A strict-correlation bound on the ground state of four electrons hopping on 10 sites of a face-centred cubic lattice

A finite lattice model has four spin-polarized electrons, at most one per site. With coordinates in units of 1/√2, the sites are A (3,2,0), B (3,1,1), C (2,2,1), D (3,0,2), E (2,1,2), F (1,2,2), G (1,1,3), H (2,2,3), J (1,2,4), K (0,3,4). The Coulomb pair energy 36/r is rounded to w = 36, 25, 21, 18, 16, 15, 14, 11, 11, 10 at squared distances r² = 1, 2, 3, 4, 5, 6, 7, 10, 11, 13. With n_i counting the particles on site i, the Hamiltonian is Ĥ = T + W, where W is the total repulsion and T hops with amplitude −t = −2 along the bonds AB, AC, BC, BD, BE, CE, CF, DE, EF, EG, EH, FG, FH, GH, GJ, HJ, JK. E₀ is its lowest eigenvalue.

Bounds are rounded outwards (lower ones down, upper ones up). Gaps come from the printed numbers.

The pair energies are
   B  C  D  E  F  G  H  J  K
A 36 36 18 21 18 14 16 11 10
B    36 36 36 21 18 21 14 11
C       21 36 36 21 25 16 14
D          36 18 21 21 15 11
E             36 36 36 21 15
F                36 36 25 21
G                   36 36 21
H                      36 21
J                         36

Upper bounds. Without hopping, the best configuration (list of occupied sites) is ADGK, with repulsion 18 + 14 + 10 + 21 + 11 + 21 = 95, so E₀ ≤ 95. A trial vector from diagonalizing 210 states gives E₀ ≤ 89.543, with ⟨n⟩ = A 0.97, B 0.02, C 0.02, D 0.98, E 0.04, F 0.27, G 0.42, H 0.24, J 0.06, K 0.98. Gaps are relative to the 5.457 that hopping gains.

Lower bounds. For any potential u, Ĥ = (T + Σ u_i n_i) + (W − Σ u_i n_i). The first part describes free fermions, and is at least the sum of its lowest filled levels, which are rounded down here. The second is classical, and is at least its minimum over the 210 configurations.
1. Take u = 0. The filled levels sum to −7.946 − 4.485 − 1.750 − 1.237 = −15.418. The classical minimum is 95, at ADGK. So E₀ ≥ 79.582 (gap 183%).
2. Take the mean field of the trial occupations, Σ_{j≠i} w_ij ⟨n_j⟩, rounded and shifted: u = (2, 59, 54, 7, 64, 41, 34, 43, 50, 0). The filled levels sum to −0.081 + 1.845 + 6.848 + 32.254 = 40.866. The classical minimum is 159 − 227 = −68, at BCEJ. So E₀ ≥ −27.134 (gap 2138%).
3. Maximize over u, which is Kohn–Sham theory with the strictly correlated functional, and round: u = (1, 19, 14, 6, 20, 5, 4, 6, 9, 0). The filled levels sum to −0.913 − 0.057 + 0.501 + 5.355 = 4.886. The classical minimum is 111 − 27 = 84, at ADEK (tied with ADFJ, ADFK, ADGK, ADHK, AEJK, BCGK and CDJK). So E₀ ≥ 88.886 (gap 12%).

Before u is rounded, mixtures of the free ground states and of the classical minima share one density, A 0.96, B 0.04, C 0.04, D 0.90, E 0.05, F 0.28, G 0.43, H 0.24, J 0.10, K 0.96 (uncertified). The determinant of the filled levels is itself a trial state, with energy at most 92.0. The gap of 0.657 has two sources: the trial vector lies 0.272 above step 3's sum of levels and 0.385 above its classical minimum. Eight of the vector's likeliest configurations are
configuration | repulsion W | Σu | W − Σu above its minimum | probability
ADGK | 18 + 14 + 10 + 21 + 11 + 21 = 95 | 11 | 0 | 0.391
ADFK | 18 + 18 + 10 + 18 + 11 + 21 = 96 | 12 | 0 | 0.248
ADHK | 18 + 16 + 10 + 21 + 11 + 21 = 97 | 13 | 0 | 0.221
ADJK | 18 + 11 + 10 + 15 + 11 + 36 = 101 | 16 | 1 | 0.045
ADEK | 18 + 21 + 10 + 36 + 11 + 15 = 111 | 27 | 0 | 0.027
CDGK | 21 + 21 + 14 + 21 + 11 + 21 = 109 | 24 | 1 | 0.0083
ADFJ | 18 + 18 + 11 + 18 + 15 + 25 = 105 | 21 | 0 | 0.0080
ABGK | 36 + 14 + 10 + 18 + 11 + 21 = 110 | 24 | 2 | 0.0073

Changing the hopping, with u optimized anew and each gap relative to that hopping's gain:
t | E₀ ≥, with u = 0 | E₀ ≥, best u | E₀ ≤ | gap
1 | 87.2 | 92.975 | 93.144 | 9.1%
2 | 79.5 | 88.886 | 89.543 | 12%
8 | 33.3 | 51.14 | 55.65 | 11%
20 | −59.2 | −36.93 | −29.85 | 5.7%
80 | −521.6 | −495.52 | −486.74 | 1.5%